Exactly solvable pieces for the spin-1 Heisenberg model on the simplex-decorated hyperhoneycomb lattice, J = (1, −1/3, −3/4, 1)

Spins 1 sit on the infinite hyperhoneycomb lattice with every site replaced by a fully connected group of sites, one for each of its bonds. Its 3D cell has twelve sites (A1 to A8, B1 to B4), and B4(0,0,−1) is B4 shifted by (0,0,−1) cells. Each cell's 18 bonds form four symmetry classes:
class 1, J₁ = 1: A1–B1, A2–B2, A3–B1, A4–B3, A5–B3, A6–B4, A7–B2, A8–B4 (making three-site paths)
class 2, J₂ = −1/3: A1–A3, A2–A7, A4–A5, A6–A8 (making dimers)
class 3, J₃ = −3/4: B1–B3, B2–B4(0,0,−1) (making dimers)
class 4, J₄ = 1: A1–A2, A3–A7(0,1,0), A4–A6, A5–A8(−1,0,0) (making dimers)
H = Σ J Sᵢ·Sⱼ counts each bond once, with ħ = 1. Bound the ground-state energy per site, e.

Decimal bounds are rounded outwards (lower ones down, upper ones up). Gaps and percentages come from the printed numbers.

Let cₖ be the mean of ⟨S·S⟩ over class k. The classes have 2/3, 1/3, 1/6 and 1/3 bonds per site, so e = (2/3)c₁ − (1/9)c₂ − (1/8)c₃ + (1/3)c₄. An operator inequality on a small piece, averaged over its symmetry copies, constrains c₁, c₂, c₃ and c₄ in any state. Minimizing e under such constraints gives a lower bound. A piece's sites are numbered as listed, and a sum of spins shares its letter with its quantum number.

Single bonds allow −2 ≤ c₁, c₂, c₃, c₄ ≤ 1, so e ≥ −161/72, with the optimum c = (−2, 1, 1, −2).

Stars.
(a) On the two-arm star {A1, A2, B1}, K = S₂+S₃ and T = S₁+K give S₁·K = (1/2)T(T+1) − (1/2)K(K+1) − 1, with minimum −3 at (K, T) = (2, 1) (next −2 at (1, 0), then −1 at (1, 1) and (2, 2)). Its bonds 1–3 (class 1) and 1–2 (class 4) give c₁ + c₄ ≥ −3, which the last optimum's −4 violates.
(b) The two-arm star {B1, A1, A3} has the levels of (a). Its two bonds of class 1 give 2c₁ ≥ −3, which the last optimum's −4 violates.
By c₂ ≤ 1, c₃ ≤ 1, (a) and (b), e = (1/9)(−c₂) + (1/8)(−c₃) + (1/3)(c₁ + c₄) + (1/6)(2c₁) ≥ −1/9 − 1/8 − 1 − 1/2 = −125/72, now at c = (−3/2, 1, 1, −3/2).

Simplices gain nothing, as c = (−3/2, 1, 1, −3/2) still satisfies the one inequality kept for these pieces: 2c₁ + c₂ ≥ −3, from equal weights on the triangle {A1, A3, B1}.

Pieces with weighted inner bonds.
(c) On the triangle {B1, A1, A3}, K = S₂+S₃ and T = S₁+K give 2S₁·K + S₂·S₃ = T(T+1) − (1/2)K(K+1) − 4, with minimum −5 at (K, T) = (1, 0) and (2, 1) (next −3 at (1, 1), then −2 at (0, 1)). Its bonds 1–2, 1–3 (class 1) and 2–3 (class 2), counted with their weights, give 4c₁ + c₂ ≥ −5, which the last optimum's −5 just meets.
They gain nothing, as c = (−3/2, 1, 1, −3/2) still satisfies all 16 inequalities kept for these pieces. The others aren't listed here.

Trial states give upper bounds.
Put A2, A6, A7, A8, B1 and B3 down and A1, A3, A4, A5, B2 and B4 up in every cell. Then 8 of 8, 0 of 4, 0 of 2 and 4 of 4 bonds are antiparallel, so c = (−1, 1, 1, −1) and e ≤ −89/72 < −1.2361.
On each antiparallel bond, with i up and j down, now apply exp(−2iθ SˣᵢSʸⱼ), and write s = sin θ, u = cos θ. These gates commute, and a partner of spin S shortens a site's mean spin by u^(2S). Summing 2S over a site's partners gives m = 4. With g = uᵐ⁻¹, a gated bond's ⟨S·S⟩ is multiplied by gᵢgⱼ + s(gᵢ + gⱼ), and any other's by u^(2S) for each partner that its ends don't share:
  c₁ = −u⁶ − 2su³
  c₂ = u⁴
  c₃ = u⁸
  c₄ = −u⁶ − 2su³
At s = 0.23, c ≈ (−1.2735, 0.8970, 0.8046, −1.2735) and e ≤ −1.4737.
Or isolate the triangles {B1, A1, A3}, {B2, A2, A7}, {B3, A4, A5} and {B4, A6, A8}, repeated in every cell. Rotation-averaged ground states make all other bonds vanish. On {B1, A1, A3}, K = S₂+S₃ and T = S₁+K give S₁·K − (1/3)S₂·S₃ = (1/2)T(T+1) − (2/3)K(K+1) − 1/3, with minimum −10/3 at (K, T) = (2, 1). So e ≤ (−4 × 10/3)/12 = −10/9 < −1.1111.

Each row keeps the pieces above it, except in the last column. Gaps run from the exact fractions above to the −1.4737 of the gated state, relative to its magnitude.
pieces added | inequalities kept for these pieces (the strongest for each left side) | e ≥ | gap | e ≥ from these and single bonds
single bonds | 8 | −2.2362 | 52% | −2.2362
stars | 7 | −1.7362 | 18% | −1.7362
simplices | 1 | −1.7362 | 18% | −2.2362
pieces with weighted inner bonds | 16 | −1.7362 | 18% | −1.9028
The last column also rests on:
  for pieces with weighted inner bonds, e = (5/18)(−c₂) + (1/8)(−c₃) + (1/3)c₄ + (1/6)(4c₁ + c₂) ≥ −5/18 − 1/8 − 2/3 − 5/6 = −137/72
Of the inequalities kept in all rows together, 20 aren't printed above, as no bound in the table needs them.

So −1.7362 ≤ e ≤ −1.4737. The gated state leaves slack 0.1030 in c₂ ≤ 1, 0.1954 in c₃ ≤ 1, 0.4530 in (a) and 0.4530 in (b). Multiplied by 1/9, 1/8, 1/3 and 1/6, that is 4%, 9%, 58% and 29% of the gap of 0.2625. With e ≤ −1.4737, single bonds and the lettered inequalities force −1.500 ≤ c₁ ≤ −0.856; c₂ ≥ −0.350; c₃ ≥ −1.100; c₄ ≤ −0.712.